Finite-size gap criteria for a qutrit chain with a matrix-product ground state

On an infinite chain with the states |0⟩, |1⟩, |2⟩, Ω has amplitudes ⋯A(s₁)A(s₂)⋯, where
A(0) = [[1,0], [1,0]]
A(1) = [[0,1], [1,0]]
A(2) = [[0,0], [2,0]]
In H = Σhᵢ, each h projects 2 adjacent sites on the kernel of their density matrix in Ω. Bound the bulk gap Δ.

All bounds are rounded outwards (lower ones down, upper ones up). The percentage width comes from the printed bounds, as does the factor after “at least”, which is rounded down.

The entries of A(s₁)A(s₂) give the 2-site states that occur in Ω:
(1,1): |00⟩ + |10⟩ + |11⟩ + 2|12⟩
(1,2): |01⟩
(2,1): |00⟩ + |10⟩ + 2|20⟩
(2,2): |01⟩ + |11⟩ + 2|21⟩
They span 4 of 9 dimensions. Products of length 2 span all 2×2 matrices and 3 sites have exactly 4 zero-energy states. So on any longer stretch those differ only by their end indices, and Ω is the infinite chain's only one. The range of h is the orthogonal complement, spanned by these orthogonal vectors (squared norms in brackets):
φ₁ = |02⟩ (1)
φ₂ = |22⟩ (1)
φ₃ = |00⟩ − |10⟩ (2); φ₄ = |00⟩ + |10⟩ − |12⟩ − |20⟩ (4); φ₅ = |00⟩ + |10⟩ − 8|11⟩ + 3|12⟩ − |20⟩ + 4|21⟩ (92)

H² is H plus anticommutators, and only those of overlapping terms can be negative. Projectors obey {h₁,h₂} ≥ −c(h₁ + h₂), where c² is the largest eigenvalue x < 1 of h₁h₂. Its distinct blocks with such an x above 0:
On the 25 states connected to |000⟩ h₁ and h₂ have ranks 13 and 13; (529x − 45)(x − 1)⁵(559682x⁵ − 831059x⁴ + 407271x³ − 89783x² + 9224x − 360) = 0; x = 0.787
So c ≤ 0.888: H² ≥ (1 − 2c)H has coefficient −0.776 and fails.

Finite-size criteria. Let εₘ be the least nonzero level of m consecutive terms. Here ε₅ ≥ 0.0576, so for weights wⱼ the translates of (Σwⱼhⱼ)² sum to at least ε₅(Σwⱼ)²H/5, by Cauchy–Schwarz. That sum counts the products of terms n apart with weight qₙ = Σwⱼwⱼ₊ₙ. Compared with q₁H², it lacks only products of commuting terms, which are ≥ 0, and h² = h bounds its excess.
Knabe's flat weights: w = (1, 1, 1, 1, 1), q = (5, 4, 3, 2, 1), so 4H² + H ≥ (5²/5)·0.0576H, which is empty unless ε₅ > 1/5.
Gosset and Mozgunov's j(m + 1 − j): w = (5, 8, 9, 8, 5), q = (259, 224, 154, 80, 25), so 224H² + 35H ≥ (35²/5)·0.0576H, which is empty unless ε₅ > 1/7.

The transfer map E(X) = ΣA(s)XA(s)ᵀ is [[1,0,0,1], [1,0,1,0], [1,1,0,0], [6,0,0,0]] on X₁₁,X₁₂,X₂₁,X₂₂. From (x + 2)(x + 1)(x − 1)(x − 3) = 0 its top eigenvalue is λ = 3, with left eigenvector L = diag(3, 1) and right R = [[2,1], [1,4]]. The next in modulus is −2, so the correlation length is 2.47.

Upper bound. Superpose, with phases zˣ = e^(ikx), the states in which site x has B in place of A, where B(0) = 0, B(1) = e₁₂, B(2) = 0 in matrix units eᵢⱼ. A term of H feels only the copies with B under it, and each φ with N ≠ 0 contributes:
φ | N = ⟨φ|BA + zAB⟩ | tr(N†LNR)/‖φ‖²
φ₃ | −e₁₁ | 3
φ₄ | −e₁₁ | 3/2
φ₅ | −e₁₁ | 3/46
The sum 105/23, over λ²tr(LR) = 90, is the energy per site: 7/138 at k = π. Less their component 2/5 along Ω, copies 0,1,2,3 sites apart overlap by 6/25, −4/25, 8/75, −16/225, and the Fourier sum of all overlaps is the squared norm per site, 6/5. So Δ ≤ 35/828. The single mode Σₓe^(ikx)(Oₓ − ⟨O⟩)Ω with O = |1⟩⟨1| and k = π gives 17/115. Optimizing B on 1, 2, 3, 4, 5 sites (8, 24, 72, 216, 648 parameters, 2 s) gives Δ ≤ 0.0388, 0.0265, 0.0262, 0.0262, 0.0262 at k = π.

The lower bounds from each length follow, but no length makes a finite-size criterion positive. A semidefinite program also finds a γ for which H² − γH splits into positive m-term pieces and positive distant products, so Δ ≥ γ.
m | largest matrix | εₘ ≥ | unknowns in the program | γ | seconds
2 | 25 | 0.1126 | 8 | fails (≈ −0.70) | 0.02
3 | 79 | 0.0852 | 233 | fails (≈ −0.052) | 0.1
4 | 241 | 0.0675 | 2852 | 0.0248 | 9
5 | 727 | 0.0576 | – | not run | 0.5

So 0.0248 ≤ Δ ≤ 0.0262, a width of 5.3% of the upper bound. The level ε₅ exceeds Δ by a factor of at least 2.1.

Multiplying A(2) by t and rebuilding h gives these brackets, from γ on 3 terms and B on 4 sites:
t | correlation length | Δ
1/3 | 1.59 | 0.0127 to 0.0651
1/2 | 1.76 | 0.0120 to 0.0579
1 | 2.47 | 0 to 0.0262
2 | 4.25 | 0 to 0.00464
3 | 6.17 | 0 to 0.00121